⁶⁶Ni in the p3/2–f5/2–p1/2–g9/2 shell model with a surface delta force, spin 0

⁶⁶Ni is modelled as ten neutrons outside an inert ⁵⁶Ni core, in the finite basis of the orbits 1p3/2, 0f5/2, 1p1/2 and 0g9/2 at ε = 0, 0.8, 1.1 and 3.5 MeV. They interact only through the surface delta force −4πA δ(Ω₁₂), with all radial integrals set to 1 and A = 0.4 MeV. Bound E, the lowest of the 814 levels with spin I = 0 and either parity.

Bounds are rounded outwards (lower ones down, upper ones up). Gaps come from the printed numbers.

Some diagonal elements of the interaction V, in MeV:
p3/2–p3/2, J = 0, 2: −0.80, −0.16
p3/2–f5/2, J = 1…4: 0, −0.14, 0, −0.46
p3/2–p1/2, J = 1, 2: 0, −0.32
f5/2–f5/2, J = 0, 2, 4: −1.20, −0.27, −0.11
f5/2–p1/2, J = 2, 3: −0.48, 0
p1/2–p1/2, J = 0: −0.40
Between J = 0 pairs in p3/2, f5/2, p1/2, g9/2, V ≈ [−0.80, −0.98, −0.57, −1.26; −0.98, −1.20, −0.69, −1.55; −0.57, −0.69, −0.40, −0.89; −1.26, −1.55, −0.89, −2.00].

Average over all determinants of (p3/2)⁴ (f5/2)⁶. Pair counts times means of the unrounded V are 6·(−0.267) for p3/2–p3/2, 24·(−0.200) for p3/2–f5/2 and 15·(−0.240) for f5/2–f5/2. With Σε = 4.8, this centroid, taken without regard to spin, is −5.20.

H is the sum over 45 pairs of V + (ε₁ + ε₂)/9, whose lowest eigenvalues are at least −4.001 (J = 0⁺), −1.583 (J = 2⁺), −0.595 (J = 4⁺) and −0.468 (J = 3⁻). So E ≥ 45·(−4.001) ≥ −180.05. By Yang's bound one pair state holds at most 10·14/(2·22) = 35/11 pairs, so filling the multiplets gives E ≥ (35/11)·(−4.001) + (175/11)·(−1.583) + (285/11)·(−0.595) ≥ −53.34.

Minimizing ⟨H⟩ over two-body density matrices that obey necessary conditions gives a lower bound. Coupled to good angular momentum, the matrix has 65 entries, with ⟨I²⟩ = 0. D, Q and G require ⟨O†O⟩ ≥ 0 for O = aa, a†a† and a†a, and T1 and T2 require ⟨O†O + OO†⟩ ≥ 0 for a†a†a† and a†a†a, in blocks labelled by the rank and parity of O. Where a row's optimum clearly violates a block not yet imposed, one is named.
conditions | blocks, largest size | E ≥ | gap | violated eigenvalue | time
D | 13, 6 | −108.320 | 2807% | G(1⁺): −5.2 | 20 ms
DQ | 26, 6 | −103.006 | 2657% | G(1⁺): −4.0 | 30 ms
DG | 29, 9 | −9.280 | 15% | Q(0⁺): −0.10 | 60 ms
DQG | 42, 9 | −9.263 | 15% | T2(5/2⁻): −0.061 | 70 ms
+T1 | 63, 16 | −9.194 | 13% | T2(5/2⁻): −0.035 | 0.2 s
+T2 | 88, 50 | −8.793 | 1.3% | – | 1 s
From above, seniority 0 (23 states, 8 ms) gives −8.641 and diagonalization in the better parity sector (23,884 states, 1 s) gives −8.747. So −8.793 ≤ E ≤ −8.747 MeV, with the lower bound from the +T2 row, whose own certificate isn't printed. Gaps to that upper bound are shares of 3.547 MeV, the trial state's gain below the centroid.

In the trial state, the DQG certificate's squares make up its gap of 0.516 MeV (D 52%, G 45%, Q 3%). Of its 16 G blocks, these matter most. Listed, from unrounded values, are the lowest eigenvalue at the DQ optimum, the MeV lost if the block is dropped, its squares' value in the trial state, and the main transitions in its leading square (where that is well determined).
block | eigenvalue | loss | value | transitions
(1⁺) | −4.00 | 3.6 | 0.01 | –
(3⁺) | −4.00 | 0.70 | 0.03 | 86% g9/2→g9/2, 6% p3/2→p3/2
(3⁻) | −1.99 | 0.25 | 0.07 | 61% g9/2→p3/2, 29% g9/2→f5/2, 6% p3/2→g9/2
(2⁻) | −2.58 | 0.19 | 0.02 | 89% g9/2→f5/2, 11% f5/2→g9/2
(5⁻) | −1.99 | 0.14 | 0.02 | 42% g9/2→f5/2, 35% g9/2→p1/2, 12% g9/2→p3/2
(4⁻) | −1.99 | 0.043 | 0.04 | 46% g9/2→p3/2, 32% g9/2→p1/2, 12% g9/2→f5/2
(2⁺) | −4.00 | 0.016 | 0.01 | 35% p1/2→p3/2, 20% p1/2→f5/2, 14% f5/2→p1/2

The orbits' occupations (uncertified), and the number of pairs in the fullest J = 0 state:
optimum | p3/2 | f5/2 | p1/2 | g9/2 | pairs
DQ | 2.00 | 3.00 | 1.00 | 4.00 | 27.42
DQG | 3.44 | 4.35 | 1.21 | 0.99 | 2.12
+T1 | 3.45 | 4.30 | 1.23 | 1.01 | 2.17
+T2 | 3.42 | 4.33 | 1.26 | 0.99 | 2.16
seniority 0 | 3.41 | 4.30 | 1.24 | 1.05 | 2.22
diagonalization | 3.42 | 4.33 | 1.26 | 0.98 | 2.16

The lowest level of each of these spins, with the same H, has these two lower bounds and upper bound:
I | DQG | +T2 | E ≤
0 | −9.27 | −8.80 | −8.74
2 | −9.13 | −8.74 | −6.86
4 | −8.81 | −8.33 | −5.76
6 | −8.28 | −7.53 | −4.49
8 | −7.54 | −6.36 | −3.40
10 | −6.53 | −4.85 | −1.72
These figures can't order I = 2 against I = 0. Above the I = 0 level, I = 4 lies at 0.41 to 3.04, I = 6 lies at 1.21 to 4.31 and I = 8 lies at 2.38 to 5.40 MeV, and I = 10 lies above it too.